²²F in the d5/2–s1/2–d3/2 shell model with a Gaussian force

²²F is modelled as one proton and five neutrons outside an inert ¹⁶O core, in the finite basis of the orbits 0d5/2, 1s1/2 and 0d3/2 at ε = 0, 0.9 and 5.1 MeV. They interact only through the force v exp(−r₁₂²/(0.6 b)²), for oscillator orbitals of length b, with v = −60, −60, 0 and 0 MeV in triplet-even, singlet-even, triplet-odd and singlet-odd states. Bound the ground-state energy E, the lowest of 1,290 levels.

Bounds are rounded outwards (lower ones down, upper ones up). Gaps come from the printed numbers.

Diagonal elements of the interaction V, in MeV:
d5/2–d5/2, J = 0…5: −2.05, −1.14, −0.54, −0.73, −0.27, −1.36
d5/2–s1/2, J = 2, 3: −0.48, −1.19 (T = 0) and −0.72, 0 (T = 1)
d5/2–d3/2, J = 1…4: −2.50, −1.13, −0.62, −1.36 (T = 0) and 0, −0.27, 0, −1.09 (T = 1)
s1/2–s1/2, J = 0, 1: −1.68, −1.68
s1/2–d3/2, J = 1, 2: −1.19, −0.72 (T = 0) and 0, −0.48 (T = 1)
d3/2–d3/2, J = 0…3: −1.37, −0.91, −0.32, −1.14
Between J = 0 pairs in d5/2, s1/2, d3/2, V ≈ [−2.05, −0.66, −1.67; −0.66, −1.68, −0.54; −1.67, −0.54, −1.37].

Average over all determinants of protons (d5/2)¹, neutrons (d5/2)⁵. Pair counts times means of the unrounded V, isospin 0 then 1, are (35/12)·(−1.1196) + (145/12)·(−0.4815) for d5/2–d5/2. With Σε = 0, this centroid gives E ≤ −9.08.

H is the sum over 15 pairs of V + (ε₁ + ε₂)/5, whose lowest eigenvalues, with their (J, T), are at least −3.215 (0, 1), −3.103 (1, 0), −1.698 (3, 0) and −1.434 (2, 1). So E ≥ 15·(−3.215) ≥ −48.23. By Yang's bound one pair state holds at most 6·20/(2·24) = 5/2 pairs, so filling the multiplets gives E ≥ (15/2)·(−3.215) + (15/2)·(−3.103) ≥ −47.39.

Minimizing ⟨H⟩ over two-body density matrices that obey necessary conditions gives a lower bound. Coupled to good angular momentum, the matrix has 63 entries, with ⟨T²⟩ ≥ 6. D, Q and G require ⟨O†O⟩ ≥ 0 for O = aa, a†a† and a†a, and T1 and T2 require ⟨O†O + OO†⟩ ≥ 0 for a†a†a† and a†a†a, in blocks labelled by the rank and isospin of O. Where a row's optimum clearly violates a block not yet imposed, one is named. The last row gives up isospin averaging, to fix exactly Z = 1 valence proton.
conditions | blocks, largest size | E ≥ | gap | violated eigenvalue | time
D | 10, 5 | −48.22 | 2162% | G(1, 0): −1.3 | 30 ms
DQ | 20, 5 | −48.22 | 2162% | G(1, 0): −1.3 | 40 ms
DG | 22, 8 | −15.78 | 287% | T2(5/2, 1/2): −0.064 | 70 ms
DQG | 32, 8 | −15.78 | 287% | T2(5/2, 1/2): −0.064 | 80 ms
+T1 | 45, 22 | −15.78 | 287% | T2(5/2, 1/2): −0.064 | 0.2 s
+T2 | 60, 66 | −14.44 | 210% | – | 0.9 s
+sharp Z | 64, 130 | −12.11 | 75% | – | 34 s
From above, Hartree–Fock (0.2 s) gives −9.67 and diagonalization (1,290 states, 30 ms) gives −10.81. So −12.11 ≤ E ≤ −10.81 MeV, with the lower bound from the +sharp Z row, whose own certificate isn't printed. Gaps to that upper bound are shares of 1.73 MeV, the trial state's gain below the centroid.

In the trial state, the DQG certificate's squares make up its gap of 4.97 MeV (G 57%, D 43%). Of its 12 G blocks, these matter most. Listed, from unrounded values, are the lowest eigenvalue at the DQ optimum, the MeV lost if the block is dropped, its squares' value in the trial state, and the main transitions in its leading square.
block | eigenvalue | loss | value | transitions
(1, 0) | −1.34 | 6.3 | 1.62 | 53% d3/2→d5/2, 21% d3/2→d3/2, 14% s1/2→s1/2
(3, 0) | −1.34 | 3.0 | 0.79 | 47% d3/2→d3/2, 45% d5/2→d5/2, 6% s1/2→d5/2
(2, 0) | −1.14 | 0.78 | 0.22 | 60% d3/2→s1/2, 23% s1/2→d5/2, 8% d5/2→s1/2
(5, 0) | −1.34 | 0.036 | 0.16 | 100% d5/2→d5/2
(2, 1) | −0.19 | 0.0096 | 0.06 | 60% d3/2→s1/2, 21% d3/2→d5/2, 10% s1/2→d5/2

The orbits' occupations (uncertified), and the number of pairs in the fullest J = 0 isotriplet, with I the total spin:
optimum | d5/2 | s1/2 | d3/2 | pairs | ⟨I²⟩
DQ | 4.02 | 0.98 | 1.00 | 15.00 | −158.6
DQG | 4.86 | 0.83 | 0.31 | 1.85 | 0.1
+T1 | 4.86 | 0.83 | 0.31 | 1.85 | 0.1
+T2 | 4.73 | 0.99 | 0.28 | 1.70 | 0.6
Hartree–Fock | 5.80 | 0.17 | 0.03 | 0.77 | 20.5
diagonalization | 5.53 | 0.33 | 0.13 | 1.02 | 20.0

With ⟨H⟩ ≤ −10.81 added, the last rung proves that the lowest state has, on average, 3.24 to 5.90 nucleons in d5/2, 0.00 to 2.53 in s1/2 and 0.00 to 0.85 in d3/2. So d5/2 holds at least 0.10 fewer than the 6 of simple filling.